Hydrogen near a hard wall

Let r₁ and r₂ be the distances from z = −3 and z = 3 on the axis. An electron is kept to z > 0, with ψ = 0 on the boundary and H = −½∇² − 1/r₂, in atomic units. Enclose E, the lowest level with L_z = 1, in the 3D continuum.

Bounds are rounded outwards (lower ones down, upper ones up), as are the least and greatest ratios before they are added. Gaps come from the printed numbers.

Removing the wall gives E ≥ −1/8. Moving it up to the nucleus instead gives E ≤ −1/18.

With ξ, η = (r₁ ± r₂)/6 and ψ = (x + iy) f(ξ)g(η), 2r₁r₂(H − ε)ψ/ψ = α(ξ) + β(η), where
  αf = (1 − ξ²)f″ − 4ξf′ − (18εξ² + 6ξ)f,
  βg = (η² − 1)g″ + 4ηg′ + (18εη² − 6η)g.
For positive f and g that vanish at the wall, min α + min β ≥ 0 proves E ≥ ε, and max α + max β ≤ 0 proves E ≤ ε, since (H − ε)ψ/ψ then has one sign (Barta). Write ε = −p²/18. Put t = (ξ − 1)/(ξ + 1) in f and η = 1 − t in g, with derivatives in t from now on. The form f = e^(−pξ)(ξ + 1)^σ u(t), with σ = 3/p − 2, keeps α bounded. When a quotient's numerator and denominator are expanded in t^j(1 − t)^(n − j), it is a weighted mean of the ratios of their coefficients.

At p = 1.36:
  289αu = −(289t − 578t² + 289t³)u″ − (578 − 2031.16t − 119t²)u′ + (253.6944 − 71.75t)u,
  u = 21 + t,
  α = (4749.5824 + 778.1044t + 47.25t²)/[289(21 + t)],
  with ratios 4749.5824/6069 ≈ 0.783, 10277.2692/12427 ≈ 0.827, 5574.9368/6358 ≈ 0.877.
  βg = −(2t − t²)g″ − (4 − 4t)g′ − (7.8496 − 9.6992t + 1.8496t²)g, and a finite β needs g″(1) = 0,
  g = (1 − t)(39 − 31t + 21t² − 10t³ + 8t⁴ − 5t⁵ + 2t⁶) = 39 − 70t + 52t² − 31t³ + 18t⁴ − 13t⁵ + 7t⁶ − 2t⁷,
  β = (−26.1344 − 2.3936t + 102.3488t² − 298.4832t³ + 447.3696t⁴ − 326.6624t⁵ + 61.008t⁶ + 28.6464t⁷ − 3.6992t⁸)/(39 − 31t + 21t² − 10t³ + 8t⁴ − 5t⁵ + 2t⁶),
  with ratios −26.1344/39 ≈ −0.670, −211.4688/281 ≈ −0.753, −646.1696/896 ≈ −0.721, −1198.1824/1649 ≈ −0.727, −1422.9984/1918 ≈ −0.742, −1022.3424/1446 ≈ −0.707, −466.3904/691 ≈ −0.675, −144/192 ≈ −0.750, −18/24 ≈ −0.750.
Since 0.78 − 0.76 > 0, E ≥ −0.10276.

At p = 1.34:
  4489αu = −(4489t − 8978t² + 4489t³)u″ − (8978 − 30895.04t − 2144t²)u′ + (3043.4884 − 1328t)u,
  u = 23 + t,
  α = (61022.2332 + 3394.5284t + 816t²)/[4489(23 + t)],
  with ratios 61022.2332/103247 ≈ 0.5910, 125438.9948/210983 ≈ 0.5945, 65232.7616/107736 ≈ 0.6055.
  βg = −(2t − t²)g″ − (4 − 4t)g′ − (7.7956 − 9.5912t + 1.7956t²)g,
  g = (1 − t)(21 − 16t + 9t² − t³ − t⁴ + t⁵) = 21 − 37t + 25t² − 10t³ + 2t⁵ − t⁶,
  β = (−15.7076 + 26.1448t − 71.3272t² + 132.846t³ − 127.956t⁴ + 38.4088t⁵ + 11.3868t⁶ − 1.7956t⁷)/(21 − 16t + 9t² − t³ − t⁴ + t⁵),
  with ratios −15.7076/21 ≈ −0.7480, −83.8084/131 ≈ −0.6398, −244.318/354 ≈ −0.6902, −381.384/539 ≈ −0.7076, −336.714/500 ≈ −0.6734, −199.3428/283 ≈ −0.7044, −74/91 ≈ −0.8132, −8/13 ≈ −0.6154.
Since 0.606 − 0.615 < 0, E ≤ −0.09975.

Polynomials fitted to flatten α and β do better, and are checked exactly. Numerical solutions guide the fits and each ε. The ranges are taken at ε ≈ E, and gaps are relative to the free level's binding 1/8.
degree | range of α | range of β | lower | upper | relative gap | seconds
2 | 4.7e-5 | 7.8 | −0.20 | −0.03 | 1.4 | 0.2
3 | 1.8e-6 | 0.90 | −0.108 | −0.092 | 0.13 | 0.1
4 | 1.3e-7 | 0.58 | −0.107 | −0.096 | 0.088 | 0.2
6 | 1.3e-9 | 0.025 | −0.10155 | −0.10113 | 0.0034 | 0.1
8 | 2.4e-11 | 0.0012 | −0.101356 | −0.101336 | 1.6e-4 | 0.2
11 | 1.1e-13 | 1.1e-5 | −0.10134625 | −0.10134607 | 1.4e-6 | 0.2
15 | 1.7e-15 | 1.6e-8 | −0.10134615912 | −0.10134615884 | 2.2e-9 | 0.2
α and β approach the separation constants 0.7083 and −0.7083 (uncertified).

Varying the nucleus's z:
nucleus's z | lower | upper
2.1 | −0.08649 | −0.08648
2.7 | −0.09686 | −0.09685
3 | −0.10135 | −0.10134
4.2 | −0.11397 | −0.11396